Ground-state bootstrap of a loop of three Josephson junctions

Superconducting islands 1 and 2 and the ground, 0, are joined by the junctions 1–0, 1–2 (two pairs at a time, flux phase π/2) and 2–0 (area 0.5). A junction of the default area, 1, has capacitance C and Josephson energy 4, in units of e²/2C. A further capacitance C joins 1–2. H = 4nᵀc⁻¹n + V, where c is the capacitance matrix in units of C, nⱼ = −i ∂/∂φⱼ counts Cooper pairs, with no cut-off, and
  V = −4 cos φ₁ − 2 cos φ₂ + 4 sin(2φ₁ − 2φ₂).
Bound the ground energy E₀ on both sides.

Bounds are rounded outwards (lower ones down, upper ones up). Gaps and growth factors come from the printed numbers.

Here c = [3, −2; −2, 2.5], so the charging energy is (20n₁² + 32n₁n₂ + 24n₂²)/7. For an angle θ, write i[H, θ] = 2κm with [θ, m] = i, and V′ = i[m, V]. The stationarity of m sin tθ is the recursion 2κt⟨m cos tθ m⟩ = ⟨V′ sin tθ⟩ − ½κt³⟨cos tθ⟩. For instance, at t = 1:
  θ = 2φ₁ − 2φ₂: κ = 48/7, m = (n₁ − 2n₂)/6, V′ = (2 sin φ₁ − 2 sin φ₂ + 12 cos(2φ₁ − 2φ₂))/3
    ⟨m cos θ m⟩ = (7⟨cos(2φ₁ − φ₂)⟩ + 7⟨cos(φ₁ − 2φ₂)⟩ − 72⟨cos(2φ₁ − 2φ₂)⟩ − 7⟨cos(3φ₁ − 2φ₂)⟩ − 7⟨cos(2φ₁ − 3φ₂)⟩ + 42⟨sin(4φ₁ − 4φ₂)⟩)/288
  θ = φ₁: κ = 20/7, m = n₁ + 0.8n₂, V′ = 4 sin φ₁ + 1.6 sin φ₂ + 1.6 cos(2φ₁ − 2φ₂)
    ⟨m cos θ m⟩ = 0.35 − 0.25⟨cos φ₁⟩ − 0.35⟨cos 2φ₁⟩ − 0.14⟨cos(φ₁ + φ₂)⟩ + 0.14⟨cos(φ₁ − φ₂)⟩ − 0.14⟨sin(φ₁ − 2φ₂)⟩ + 0.14⟨sin(3φ₁ − 2φ₂)⟩
  θ = φ₂: κ = 24/7, m = (2n₁ + 3n₂)/3, V′ = (8 sin φ₁ + 6 sin φ₂ − 8 cos(2φ₁ − 2φ₂))/3
    ⟨m cos θ m⟩ = (21 − 36⟨cos φ₂⟩ − 28⟨cos(φ₁ + φ₂)⟩ + 28⟨cos(φ₁ − φ₂)⟩ − 21⟨cos 2φ₂⟩ − 28⟨sin(2φ₁ − φ₂)⟩ + 28⟨sin(2φ₁ − 3φ₂)⟩)/144

For a real periodic F, H is the local energy ε = (H exp F)/exp F plus a positive form in the operators ∂ⱼ − ∂ⱼF. Take
  F = 0.6 cos φ₁ + 0.3 cos φ₂ − 0.4 sin(2φ₁ − 2φ₂)
  ∂₁F = −0.6 sin φ₁ − 0.8 cos(2φ₁ − 2φ₂)
  ∂₂F = −0.3 sin φ₂ + 0.8 cos(2φ₁ − 2φ₂)
  ε = (−213 − 400 cos φ₁ − 170 cos φ₂ + 90 cos 2φ₁ + 72 cos(φ₁ + φ₂) − 72 cos(φ₁ − φ₂) + 27 cos 2φ₂ + 48 sin(2φ₁ − φ₂) + 48 sin(φ₁ − 2φ₂) + 220 sin(2φ₁ − 2φ₂) − 48 sin(3φ₁ − 2φ₂) − 48 sin(2φ₁ − 3φ₂) − 96 cos(4φ₁ − 4φ₂))/175
A sum of squares proves ε ≥ −4.9, so E₀ ≥ −4.9. With more harmonics,
  F = 0.81 cos φ₁ + 0.35 cos φ₂ − 0.03 cos 2φ₁ − 0.02 cos(φ₁ + φ₂) − 0.04 cos(φ₁ − φ₂) − 0.48 sin(2φ₁ − 2φ₂) + 0.02 cos(4φ₁ − 4φ₂)
  ε = (−68299 − 52180 cos φ₁ − 24436 cos φ₂ + 20789 cos 2φ₁ + 15032 cos(φ₁ + φ₂) − 25296 cos(φ₁ − φ₂) − 2304 sin(φ₁ − φ₂) + 7366 cos 2φ₂ + 1152 sin 2φ₂ − 4860 cos 3φ₁ − 4596 cos(2φ₁ + φ₂) + 1032 cos(2φ₁ − φ₂) + 13440 sin(2φ₁ − φ₂) − 1400 cos(φ₁ + 2φ₂) − 560 cos(φ₁ − 2φ₂) + 15552 sin(φ₁ − 2φ₂) + 180 cos 4φ₁ + 216 cos(3φ₁ + φ₂) + 48 cos(3φ₁ − φ₂) − 384 sin(3φ₁ − φ₂) + 76 cos(2φ₁ + 2φ₂) + 48 cos(2φ₁ − 2φ₂) + 20192 sin(2φ₁ − 2φ₂) + 384 sin(φ₁ − 3φ₂) − 15552 sin(3φ₁ − 2φ₂) − 13440 sin(2φ₁ − 3φ₂) + 1152 sin(4φ₁ − 2φ₂) + 192 cos(3φ₁ − 3φ₂) + 2304 sin(3φ₁ − 3φ₂) + 96 cos(2φ₁ − 4φ₂) − 1120 cos(4φ₁ − 3φ₂) − 1296 cos(3φ₁ − 4φ₂) + 32 cos(5φ₁ − 3φ₂) − 8448 cos(4φ₁ − 4φ₂) − 32 cos(3φ₁ − 5φ₂) + 1296 cos(5φ₁ − 4φ₂) + 1120 cos(4φ₁ − 5φ₂) − 96 cos(6φ₁ − 4φ₂) − 192 cos(5φ₁ − 5φ₂) − 4608 sin(6φ₁ − 6φ₂) + 192 cos(8φ₁ − 8φ₂))/35000
Now ε ≥ −4.42, so E₀ ≥ −4.42.

At level L, an operator O combines products of up to L of V's exponentials, and of up to L − 1 with one nⱼ. Every state has ⟨O†O⟩ ≥ 0, and the ground state is stationary and has ⟨O†[H, O]⟩ ≥ 0 too. The least and greatest ⟨H⟩ that they allow bound E₀, by exactly checked semidefinite duals. The gap is from the lower bound to the best trial energy, relative to the energy gained from V, −E₀ ≈ 3.77.

L | operators | lower, from ⟨O†O⟩ alone | lower | upper | gap | seconds
1 | 9 | −4.97 | −4.68 | none | 0.24 | 0.07
2 | 39 | −3.809 | −3.779 | −1.17 | 0.0037 | 3

Trial states give E₀ ≤ −2.40 (a product state) and E₀ ≤ −3.765 (all |nⱼ| ≤ 15). With constraints left out at level 2:

restriction | lower | distance from the best trial energy grows by
only multiples of one term's angle | −3.839 | ×5.3
⟨O†[H, O]⟩ ≥ 0 only at level 1, stationarity kept | −3.806 | ×2.9
no new operator uses 2φ₁ − 2φ₂ | −3.92 | ×11
no new operator uses φ₁ | −3.89 | ×8.9
no new operator uses φ₂ | −3.865 | ×7.1

The constraints bound other means too. The last two columns are uncertified.

mean of | certified at level 2, with ⟨H⟩ ≤ the trial energy | an optimum of ⟨O†O⟩ ≥ 0 at level 1 | product state
cos φ₁ | [0.705, 0.726] | 0.75 | 0.70
sin(2φ₁ − 2φ₂) | [−0.546, −0.513] | −0.58 | −0.033
cos φ₂ | [0.580, 0.621] | 0.71 | 0.48
n₁² | [0.914, 1.004] | 0.68 | 0.35
n₁n₂ | [−0.708, −0.621] | −0.45 | 0 within 10⁻⁴
cos(2φ₁ − 2φ₂) | [0.067, 0.080] | 0 within 10⁻⁴ | 0.025
n₂² | [0.747, 0.843] | 0.55 | 0.15

Second-order perturbation theory gives −4.550, which is provably too low. The harmonic approximation min V + ½Σω, with min V ≈ −9.626 and ω ≈ 5.49, 7.66, gives −3.051, which is provably too high.